Free energy of a spin-1/2 Heisenberg cluster on a wheel of 8 spokes

Quantum spins a, b, c, d, e, f, g, h, i of size 1/2 have H = ΣJ S·S′ = a·b + a·c + a·d + a·e + a·f + a·g + a·h + a·i + 2 (b·c + b·i + c·d + d·e + e·f + f·g + g·h + h·i). With ħ and Boltzmann's constant 1, bound F = −T ln Z at T = 2.

Bounds are rounded outwards (lower ones down, upper ones up), and the gaps between them come from the printed numbers.

There are 2⁹ = 512 states. With X = S(S + 1) = 3/4, the means mₙ of Hⁿ over them are m₁ = 0, m₂ = ΣJ²XX′/3 = (8×(3/4)² + 8×4×(3/4)²)/3 = 15/2 and, with eight triangles, abc, abi, acd, ade, aef, afg, agh and ahi, m₃ = (2/3)ΣΠ(JX) − ΣJ³XX′/6 = (2/3)(8×27/32) − (81/2)/6 = −9/4. Exact integer traces give the next ones as 2367/16, −135, 4227, −944013/128.

Adding angular momenta, a·(b + c + d + e + f + g + h + i) ≥ −5/2, 2 c·(b + d) ≥ −2, 2 i·(b + h) ≥ −2, 2 e·(d + f) ≥ −2 and 2 g·(f + h) ≥ −2, so H ≥ −21/2. Parallel spins give the ceiling 6.

Z/512 is the mean over the spectrum of φ(x) = exp(−(1/2)x), whose derivatives alternate in sign. A Gauss, Radau or Lobatto rule replaces the spectrum by a few weighted nodes with the same first K moments. It fixes none, one or both of those two ends as nodes, and the others are the roots of an orthogonal polynomial. By Hermite's remainder it overestimates Z if it has a node at −21/2, and otherwise underestimates it.
K = 2: Radau gives (10/157) φ(−21/2) + (147/157) φ(5/7) ≈ 12.138 + 0.655, so F ≥ −17.575.
   Radau gives (24/29) φ(−5/4) + (5/29) φ(6) ≈ 1.546 + 0.009, so F ≤ −13.359.
K = 3: Lobatto gives (202/8085) φ(−21/2) + 0.8508 φ(−21/37) + (332/2673) φ(6) ≈ 4.761 + 1.130 + 0.006, so F ≥ −16.026.
   Gauss, from the roots of 10x² + 3x − 75, gives 0.4727 φ((−3 − √3009)/20) + 0.5273 φ((−3 + √3009)/20) ≈ 2.008 + 0.144, so F ≤ −14.009.
K = 4: Radau, from the roots of 2656x² − 2601x − 17493, gives 0.0080194 φ(−21/2) + 0.57283 φ(−2.123) + 0.41915 φ(3.102) ≈ 1.528 + 1.656 + 0.089, so F ≥ −14.849.
   Radau, from the roots of 808x² + 2184x − 3633, gives 0.2918 φ(−3.866) + 0.64526 φ(1.1630) + 0.06294 φ(6) ≈ 2.0164 + 0.3607 + 0.0031, so F ≤ −14.211.
K = 5: Lobatto, from the roots of 166712x² + 253908x − 861231, gives 0.003287 φ(−21/2) + 0.37933 φ(−3.1586) + 0.5663 φ(1.636) + 0.05107 φ(6) ≈ 0.626 + 1.840 + 0.250 + 0.003, so F ≥ −14.478.
   Gauss, from the roots of 6472x³ + 5244x² − 126087x − 24768, gives 0.165725 φ(−4.74559) + 0.61482 φ(−0.19523) + 0.2195 φ(4.131) ≈ 1.7778 + 0.6779 + 0.0278, so F ≤ −14.295.
K = 6: Radau, from the roots of x³ − 0.75909x² − 17.945x + 6.5091, gives 0.001370 φ(−21/2) + 0.2361 φ(−4.058) + 0.5922 φ(0.3598) + 0.1703 φ(4.457) ≈ 0.261 + 1.796 + 0.495 + 0.018, so F ≥ −14.365.
   Radau, from the roots of x³ + 4.138x² − 10.49x − 18.79, gives 0.09573 φ(−5.432) + 0.4989 φ(−1.322) + 0.3701 φ(2.616) + 0.03529 φ(6) ≈ 1.447 + 0.966 + 0.100 + 0.002, so F ≤ −14.321.

Twenty traces took 0.1 s. Gaps are relative to −T ln 512 − F, which is 1.85 at the last row's midpoint, and K = 11 is skipped.
K | F ≥ | F ≤ | gap
6 | −14.365 | −14.321 | 2.4%
7 | −14.3369 | −14.3282 | 0.47%
8 | −14.3317 | −14.3299 | 0.097%
9 | −14.33050 | −14.33022 | 0.015%
10 | −14.330333 | −14.330286 | 0.0025%
12 | −14.33029494 | −14.33029422 | 3.9×10⁻⁵%
For the lower bound at K = 6, the bond-by-bond floor −18 gives −14.524, and the floor −7.31 from a certified diagonalization gives −14.340.

The susceptibility has χT = tr M²e^(−H/T)/Z, with M = ΣSᶻ. The same rules bound that trace, on the spectrum weighted by M², and it is divided by the opposite bound on Z. The mean of M² over all states is ΣX/3 = 9/4, that of M²H is (2/9)ΣJXX′ = 3, and higher powers of H give 161/8, 987/16, 27503/64, 54061/32. With K = 12:
T | F ≥ | F ≤ | χT ≥ | χT ≤
8 | −50.380 | −50.379 | 1.900 | 1.901
4 | −25.900 | −25.899 | 1.600 | 1.601
2 | −14.331 | −14.330 | 1.136 | 1.137
1 | −9.559 | −9.557 | 0.617 | 0.619
1/2 | −8.23 | −8.04 | 0.21 | 0.67